Cluster expansion of a lattice gas on the ruby lattice: how to share the energy among clusters

The infinite ruby lattice has sites (−1,−1), (2,−1), (1,1), (3,1), (−1,2), (1,3), repeated with periods (5,0) and (0,5), with metric R² = x² + xy + y². Each site has an occupation n = 0 or 1, and H = Σ V nᵢnⱼ + Σ W nᵢnⱼnₖ + Σ Y nᵢnⱼnₖnₗ − Σ μ nᵢ, counting each pair once, with couplings labelled by symmetry class. W acts on every image of the equilateral triangle (1,1), (3,1), (1,3) (1/3 per site). Y acts on every image of the rectangle (2,−1), (4,−1), (1,1), (3,1) (1/2 per site).

class | R² | example | pairs per site
1 | 3 | (2,−1) to (1,1) | 1
2 | 4 | (1,1) to (3,1) | 1
3 | 7 | (4,−1) to (1,1) | 1

Bound the ground-state energy per site, E₀, for (V₁, V₂, V₃, W, Y, μ) = (4, 3, 1, 1, 1, 5), (3, 1, −1, −1, −1, 5) and (6, −5, 4, 1, 1, 13).

With spatial averages θ = ⟨n⟩, P = ⟨nᵢnⱼ⟩, T = ⟨nᵢnⱼnₖ⟩ and U = ⟨nᵢnⱼnₖnₗ⟩, the energy per site is E = V₁P₁ + V₂P₂ + V₃P₃ + (1/3)WT + (1/2)YU − μθ. If a cluster's energy ε averages to E over its symmetry images, then E₀ ≥ min ε. Equal shares divide each coefficient by the number of such terms in the cluster. Optimized shares, from a linear program, move weight between terms that are congruent under the lattice's symmetries. Consistent marginals also allow differences of congruent products that are not in H, which average to zero too. Every bound is checked exactly on all states. The clusters need not be nested, and a site's letter also stands for its value.

sites | cluster | terms in θ, P₁, P₂, P₃, T, U | states up to symmetry
6 | a (1,1), b (3,1), c (4,2), d (1,3), e (2,4), f (4,4) | 6, 2, 6, 2, 2, 1 | 24
7 | a (2,−1), b (4,−1), c (1,1), d (3,1), e (−1,2), f (1,3), g (−1,4) | 7, 4, 5, 4, 1, 2 | 72
9 | a (2,−1), b (4,−1), c (1,1), d (3,1), e (−1,2), f (4,2), g (1,3), k (−1,4), l (2,4) | 9, 6, 6, 6, 1, 3 | 104
12 | a (4,−3), b (2,−1), c (4,−1), d (1,1), e (3,1), f (−1,2), g (4,2), k (1,3), l (−3,4), m (−1,4), o (2,4), p (4,4) | 12, 6, 12, 6, 4, 3 | 752

The 6-site cluster can be checked by hand. The table below lists its states up to symmetry, with their sums of the terms in θ, P₁, P₂, P₃, T, U, and their energies.
For (4, 3, 1, 1, 1, 5), equal shares for (θ, P₁, P₂, P₃, T, U) are (−5/6, 2, 1/2, 1/2, 1/6, 1/2), which gives ε₁ ≥ −2. Adding (1/2)(a + f) − (1/4)(b + c + d + e) − (1/6)(ab + ad + cf + ef) + (1/3)(bd + ce), which averages to 0, gives ε₁′ ≥ −5/3.
For (3, 1, −1, −1, −1, 5), equal shares are (−5/6, 3/2, 1/6, −1/2, −1/6, −1/2), which gives ε₂ ≥ −7/2. Adding (1/6)(a + f) − (1/12)(b + c + d + e) + (1/4)(ab + ad + cf + ef) − (1/2)(bd + ce), which averages to 0, gives ε₂′ ≥ −17/6.
For (6, −5, 4, 1, 1, 13), equal shares are (−13/6, 3, −5/6, 2, 1/6, 1/2), which gives ε₃ ≥ −11. Adding (13/6)(a + f) − (13/12)(b + c + d + e), which averages to 0, gives ε₃′ ≥ −53/6.

abcdef | sums of its terms | 6ε₁ | 12ε₁′ | 6ε₂ | 12ε₂′ | 6ε₃ | 12ε₃′
000000 | 0, 0, 0, 0, 0, 0 | 0 | 0 | 0 | 0 | 0 | 0
000001 | 1, 0, 0, 0, 0, 0 | −5 | −4 | −5 | −8 | −13 | 0
000010 | 1, 0, 0, 0, 0, 0 | −5 | −13 | −5 | −11 | −13 | −39
000011 | 2, 0, 1, 0, 0, 0 | −7 | −13 | −9 | −14 | −31 | −49
000101 | 2, 0, 0, 0, 0, 0 | −10 | −17 | −10 | −19 | −26 | −39
000110 | 2, 1, 0, 0, 0, 0 | 2 | −2 | −1 | −4 | −8 | −42
000111 | 3, 1, 1, 0, 0, 0 | 0 | −2 | −5 | −7 | −26 | −52
001010 | 2, 0, 1, 0, 0, 0 | −7 | −16 | −9 | −26 | −31 | −88
001011 | 3, 0, 3, 0, 1, 0 | −5 | −10 | −13 | −26 | −53 | −106
001100 | 2, 0, 0, 1, 0, 0 | −7 | −20 | −13 | −28 | −14 | −54
001101 | 3, 0, 1, 1, 0, 0 | −9 | −20 | −17 | −31 | −32 | −64
001110 | 3, 1, 1, 1, 0, 0 | 3 | 1 | −8 | −25 | −14 | −67
001111 | 4, 1, 3, 1, 1, 0 | 5 | 7 | −12 | −25 | −36 | −85
010101 | 3, 0, 1, 0, 0, 0 | −12 | −20 | −14 | −34 | −44 | −88
010111 | 4, 1, 2, 1, 0, 0 | 1 | 1 | −12 | −28 | −32 | −77
011110 | 4, 2, 2, 2, 0, 1 | 19 | 34 | −9 | −34 | 1 | −50
011111 | 5, 2, 4, 2, 1, 1 | 21 | 40 | −13 | −34 | −21 | −68
100001 | 2, 0, 0, 0, 0, 0 | −10 | −8 | −10 | −16 | −26 | 0
100011 | 3, 0, 1, 0, 0, 0 | −12 | −17 | −14 | −22 | −44 | −49
100111 | 4, 1, 2, 0, 0, 0 | −2 | −2 | −9 | −10 | −44 | −62
101011 | 4, 0, 3, 0, 1, 0 | −10 | −14 | −18 | −34 | −66 | −106
101101 | 4, 0, 2, 1, 0, 0 | −11 | −20 | −21 | −34 | −50 | −74
101111 | 5, 1, 4, 1, 1, 0 | 3 | 7 | −16 | −28 | −54 | −95
111111 | 6, 2, 6, 2, 2, 1 | 23 | 46 | −17 | −34 | −43 | −86

For (4, 3, 1, 1, 1, 5), take particles only where y ≡ 1, 4, 7, 8 mod 10 (12-site cell). Its moments (θ, P₁, P₂, P₃, T, U) are (1/2, 0, 1/6, 1/3, 0, 0), so E₀ ≤ −5/3. The table gives a lowest state of each cluster under equal shares, and its lower bounds. Gaps, in brackets, are relative to the ordering energy (a uniformly random configuration’s energy minus this one’s), −41/96 + 5/3 = 119/96. Consistent marginals gain nothing over optimized shares on these clusters.

sites | lowest state | equal | optimized
6 | 010101 | −2 (27%) | −5/3
7 | 1001101 | −281/140 (27%) | −5/3
9 | 011001011 | −35/18 (22%) | −5/3
12 | 011000011001 | −11/6 (13%) | −5/3

So E₀ = −5/3. On 6 sites equal shares pick 010101, which, averaged over the cluster's symmetries, gives ⟨bd⟩ = 1/2 but ⟨ab⟩ = 0, although these are congruent.

For (3, 1, −1, −1, −1, 5), take vacancies only where x ≡ 2, 3 mod 5 (6-site cell). Its moments are (2/3, 1/3, 1/3, 2/3, 0, 1/3), so E₀ ≤ −17/6. Gaps, in brackets, are relative to the ordering energy, −175/96 + 17/6 = 97/96. Consistent marginals gain nothing over optimized shares on these clusters.

sites | lowest state | equal | optimized
6 | 101101 | −7/2 (66%) | −17/6
7 | 1001110 | −221/70 (32%) | −17/6
9 | 011001011 | −53/18 (11%) | −17/6
12 | 101100101111 | −10/3 (49%) | −17/6

So E₀ = −17/6.

For (6, −5, 4, 1, 1, 13), take particles only where x ≡ 2, 4 mod 5 (6-site cell). Its moments are (1/2, 0, 1/2, 0, 1/2, 0), so E₀ ≤ −53/6. Gaps, in brackets, are relative to the ordering energy, −497/96 + 53/6 = 117/32. Consistent marginals gain nothing over optimized shares on these clusters.

sites | lowest state | equal | optimized
6 | 101011 | −11 (59%) | −53/6
7 | 1100101 | −66/7 (16%) | −53/6
9 | 110011011 | −67/6 (64%) | −53/6
12 | 111001101111 | −53/4 (121%) | −53/6

So E₀ = −53/6. On 6 sites equal shares pick 101011, which gives ⟨b⟩ = 1/2 but ⟨a⟩ = 1.

The linear programs for the two largest clusters took 0.05 s on 9 sites and 0.3 s on 12 sites.